A sum of squares for spinless fermions on an open chain of seven sites

The c are fermion operators, and n = c†c. There are N particles. Enclose the lowest eigenvalue E₀ of
  (a) H = n₁n₂ + n₂n₃ + n₃n₄ + n₄n₅ + n₅n₆ + n₆n₇ − (c†₁c₂ + c†₂c₃ + c†₃c₄ + c†₄c₅ + c†₅c₆ + c†₆c₇ + h.c.); N = 4
  (b) H = −n₁n₂ + 2n₂n₃ − n₃n₄ − n₄n₅ + 2n₅n₆ − n₆n₇ − (c†₁c₂ + c†₂c₃ + 3c†₃c₄ + 3c†₄c₅ + c†₅c₆ + c†₆c₇ + h.c.); N = 4

Bounds are rounded outwards (lower ones down, upper ones up). Unless stated otherwise, percentages come from the rounded numbers as printed.

(a) The aim is to write the energy as a constant plus squares A†A, whose means cannot be negative. H is unchanged by complex conjugation and the site permutation (1 7)(2 6)(3 5). Average the ground state over the group that these generate, and write ≃ between operators that then have equal means. Then H ≃ −4c†₁c₂ − 4c†₂c₃ − 4c†₃c₄ + 2n₁n₂ + 2n₂n₃ + 2n₃n₄. Take
  A₁ = 3c₂ − 4c₃ + 3c₄
    A₁†A₁ = 9n₂ + 16n₃ + 9n₄ − (12c†₂c₃ − 9c†₂c₄ + 12c†₃c₄ + h.c.) ≃ 9n₂ + 16n₃ + 9n₄ − 24c†₂c₃ + 18c†₂c₄ − 24c†₃c₄
  A₂ = c†₂ + 2c†₃ + c†₄
    A₂†A₂ = 6 − n₂ − 4n₃ − n₄ − (2c†₂c₃ + c†₂c₄ + 2c†₃c₄ + h.c.) ≃ 6 − n₂ − 4n₃ − n₄ − 4c†₂c₃ − 2c†₂c₄ − 4c†₃c₄
  A₃ = 3c†₁ + 3c†₂ − n₃c†₂
    A₃†A₃ = 18 − 9n₁ − 9n₂ − 5n₃ + 5n₂n₃ − (9c†₁c₂ − 3n₃c†₁c₂ + h.c.) ≃ 18 − 9n₁ − 9n₂ − 5n₃ − 18c†₁c₂ + 5n₂n₃ + 6n₃c†₁c₂
  A₄ = 2 − 2n₇ − 2c†₆c₇ + n₅n₆
    A₄†A₄ = 4 + 5n₅n₆ − 4n₆n₇ − 4n₅n₆n₇ − (4c†₆c₇ + 2n₅c†₆c₇ + h.c.) ≃ 4 − 8c†₁c₂ − 4n₁n₂ + 5n₂n₃ − 4n₃c†₁c₂ − 4n₁n₂n₃
  A₅ = c†₆c†₇ (a Q condition, as squares of pairs c†c† are called)
    A₅†A₅ = 1 − n₆ − n₇ + n₆n₇ ≃ 1 − n₁ − n₂ + n₁n₂
  A₆ = c†₄c†₅ (a Q condition)
    A₆†A₆ = 1 − n₄ − n₅ + n₄n₅ ≃ 1 − n₃ − n₄ + n₃n₄
  (Σn − 4) ≃ −4 + 2n₁ + 2n₂ + 2n₃ + n₄, whose mean is 0
Let W = A₁†A₁ + 9A₂†A₂ + 2A₃†A₃ + 3A₄†A₄ + 42A₅†A₅ + 30A₆†A₆ + 30(Σn − 4), and compare it with the energy term by term:
operator | coefficient in W | in 15H
c†₁c₂ | 2·(−18) + 3·(−8) = −60 | −60
c†₂c₃ | −24 + 9·(−4) = −60 | −60
c†₃c₄ | −24 + 9·(−4) = −60 | −60
n₁n₂ | 3·(−4) + 42 = 30 | 30
n₂n₃ | 2·5 + 3·5 = 25 | 30
n₃n₄ | 30 | 30
n₂ | 9 + 9·(−1) + 2·(−9) + 42·(−1) + 30·2 = 0 | 0
c†₂c₄ | 18 + 9·(−2) = 0 | 0
n₃ | 16 + 9·(−4) + 2·(−5) + 30·(−1) + 30·2 = 0 | 0
n₄ | 9 + 9·(−1) + 30·(−1) + 30 = 0 | 0
n₁ | 2·(−9) + 42·(−1) + 30·2 = 0 | 0
n₃c†₁c₂ | 2·6 + 3·(−4) = 0 | 0
n₁n₂n₃ | 3·(−4) = −12 | 0
1 | 9·6 + 2·18 + 3·4 + 42 + 30 + 30·(−4) = 54 | 0
So 15H ≃ W − 54 + 5n₂n₃ + 12n₁n₂n₃. As ⟨W⟩ ≥ 0 and products of n's have means in [0, 1] and the other terms in [−½, ½], E₀ ≥ −18/5 = −3.6.

For an upper bound, take the product (unnormalized; a ket lists its sites' occupations, and its own creation operators stand in the order of those sites):
  2|1100⟩ + 5|1010⟩ + 3|1001⟩ + 3|0110⟩ + 3|0101⟩ + |0011⟩ on sites 1, 2, 3 and 4, with ⟨c†₁c₂⟩ = ⟨c†₃c₄⟩ = 8/19, ⟨c†₂c₃⟩ = 13/57, ⟨n₁n₂⟩ = 4/57, ⟨n₂n₃⟩ = 3/19, ⟨n₃n₄⟩ = 1/57, ⟨n₄⟩ = 1/3
  |110⟩ + 2|101⟩ + |011⟩ on sites 5, 6 and 7, with ⟨c†₅c₆⟩ = ⟨c†₆c₇⟩ = 1/3, ⟨n₅⟩ = 5/6, ⟨n₅n₆⟩ = ⟨n₆n₇⟩ = 1/6
The blocks are created one after another. Between two of them, hopping has mean 0, and densities are independent. This gives −4·(8/19) − 2·(13/57) − 4·(1/3) = −66/19 from the hopping and 4/57 + 3/19 + 1/57 + (1/3)·(5/6) + 2·(1/6) = 293/342 from the interaction. So ⟨H⟩ = −895/342 ≤ −2.6169.

Hence −3.6 ≤ E₀ ≤ −2.6169, a gap of 28% of the energy that the trial state gains by hopping (3.474). Numerically (uncertified) E₀ ≈ −3.0000, so the lower bound has 61% of the slack. Of the unrounded lower bound's slack in the ground state, in shares rounded to add up, the squares in turn hold 46%, 7%, 4%, 4%, 3%, 27%, and the leftover terms 9%.

(b) Average as before. Then H ≃ −4c†₁c₂ − 4c†₂c₃ − 12c†₃c₄ − 2n₁n₂ + 4n₂n₃ − 2n₃n₄. Take
  A₁ = 3c₁ − 4c₂ + 4n₁c₂ − 3n₂c₁ − 3n₃c₂
    A₁†A₁ = 9n₁ + 16n₂ − 25n₁n₂ + 33n₂n₃ − 24n₁n₂n₃ − (12c†₁c₂ + 9n₃c†₁c₂ + h.c.) ≃ 9n₁ + 16n₂ − 24c†₁c₂ − 25n₁n₂ + 33n₂n₃ − 18n₃c†₁c₂ − 24n₁n₂n₃
  A₂ = c₂ + 2c₃ − 5c₄ + 7c₅ − 4c₆
    A₂†A₂ = n₂ + 4n₃ + 25n₄ + 49n₅ + 16n₆ + (2c†₂c₃ − 5c†₂c₄ + 7c†₂c₅ − 4c†₂c₆ − 10c†₃c₄ + 14c†₃c₅ − 8c†₃c₆ − 35c†₄c₅ + 20c†₄c₆ − 28c†₅c₆ + h.c.) ≃ 17n₂ + 53n₃ + 25n₄ − 52c†₂c₃ + 30c†₂c₄ − 2c†₂c₅ − 8c†₂c₆ − 90c†₃c₄ + 28c†₃c₅
  A₃ = 3c†₆ + 2c†₇ − 2n₅c†₆
    A₃†A₃ = 13 − 8n₅ − 9n₆ − 4n₇ + 8n₅n₆ − (6c†₆c₇ − 4n₅c†₆c₇ + h.c.) ≃ 13 − 4n₁ − 9n₂ − 8n₃ − 12c†₁c₂ + 8n₂n₃ + 8n₃c†₁c₂
  A₄ = 3c†₂ + 7c†₃ + 7c†₄ + 2c†₅ − c†₆
    A₄†A₄ = 112 − 9n₂ − 49n₃ − 49n₄ − 4n₅ − n₆ − (21c†₂c₃ + 21c†₂c₄ + 6c†₂c₅ − 3c†₂c₆ + 49c†₃c₄ + 14c†₃c₅ − 7c†₃c₆ + 14c†₄c₅ − 7c†₄c₆ − 2c†₅c₆ + h.c.) ≃ 112 − 10n₂ − 53n₃ − 49n₄ − 38c†₂c₃ − 28c†₂c₄ + 2c†₂c₅ + 6c†₂c₆ − 126c†₃c₄ − 28c†₃c₅
  A₅ = 4n₄ − 4n₅ − 5c†₄c₅ + 4c†₅c₄ (a G condition, as squares of one-body operators are called)
    A₅†A₅ = 32n₄ + 41n₅ − 73n₄n₅ − (36c†₄c₅ + h.c.) ≃ 41n₃ + 32n₄ − 72c†₃c₄ − 73n₃n₄
  (Σn − 4) ≃ −4 + 2n₁ + 2n₂ + 2n₃ + n₄, whose mean is 0
Let W = 7A₁†A₁ + 4A₂†A₂ + 16A₃†A₃ + 4A₄†A₄ + 3A₅†A₅ + 2(Σn − 4):
operator | in W | in 90H
c†₁c₂ | 7·(−24) + 16·(−12) = −360 | −360
c†₂c₃ | 4·(−52) + 4·(−38) = −360 | −360
c†₃c₄ | 4·(−90) + 4·(−126) + 3·(−72) = −1080 | −1080
n₁n₂ | 7·(−25) = −175 | −180
n₂n₃ | 7·33 + 16·8 = 359 | 360
n₃n₄ | 3·(−73) = −219 | −180
n₁ | 7·9 + 16·(−4) + 2·2 = 3 | 0
n₃c†₁c₂ | 7·(−18) + 16·8 = 2 | 0
n₂ | 7·16 + 4·17 + 16·(−9) + 4·(−10) + 2·2 = 0 | 0
n₁n₂n₃ | 7·(−24) = −168 | 0
c†₂c₄ | 4·30 + 4·(−28) = 8 | 0
c†₂c₅ | 4·(−2) + 4·2 = 0 | 0
c†₂c₆ | 4·(−8) + 4·6 = −8 | 0
n₃ | 4·53 + 16·(−8) + 4·(−53) + 3·41 + 2·2 = −1 | 0
c†₃c₅ | 4·28 + 4·(−28) = 0 | 0
n₄ | 4·25 + 4·(−49) + 3·32 + 2 = 2 | 0
1 | 16·13 + 4·112 + 2·(−4) = 648 | 0
So 90H ≃ W − 648 − 3n₁ + n₃ − 2n₄ − 8c†₂c₄ + 8c†₂c₆ − 5n₁n₂ + n₂n₃ + 39n₃n₄ − 2n₃c†₁c₂ + 168n₁n₂n₃. Thus E₀ ≥ (−648 − 3 − 2 − 4 − 4 − 5 − 1)/90 = −667/90 ≥ −7.4112.

For an upper bound, take the product:
  2|11100⟩ + 4|11010⟩ + 3|11001⟩ + 3|10110⟩ + 3|10101⟩ + 2|10011⟩ + |01110⟩ + |01101⟩ + |01011⟩ on sites 1, 2, 3, 4 and 5, with ⟨c†₁c₂⟩ = 4/27, ⟨c†₂c₃⟩ = 7/18, ⟨c†₃c₄⟩ = 5/18, ⟨c†₄c₅⟩ = 11/27, ⟨n₁n₂⟩ = 29/54, ⟨n₂n₃⟩ = 1/9, ⟨n₃n₄⟩ = 5/27, ⟨n₄n₅⟩ = 5/54, ⟨n₅⟩ = 4/9
  2|10⟩ + 3|01⟩ on sites 6 and 7, with ⟨c†₆c₇⟩ = 6/13, ⟨n₆⟩ = 4/13, ⟨n₆n₇⟩ = 0
This gives −2·(4/27) − 2·(7/18) − 6·(5/18) − 6·(11/27) − 2·(6/13) = −2144/351 from the hopping and −29/54 + 2·(1/9) − 5/27 − 5/54 + 2·(4/9)·(4/13) = −112/351 from the interaction. So ⟨H⟩ = −752/117 ≤ −6.4273.

Hence −7.4112 ≤ E₀ ≤ −6.4273, a gap of 16% of the energy that the trial state gains by hopping (6.108). Numerically E₀ ≈ −6.8604, so the lower bound has 56% of the slack. The squares hold 5%, 10%, 18%, 4%, 13%, and the leftover terms 50%.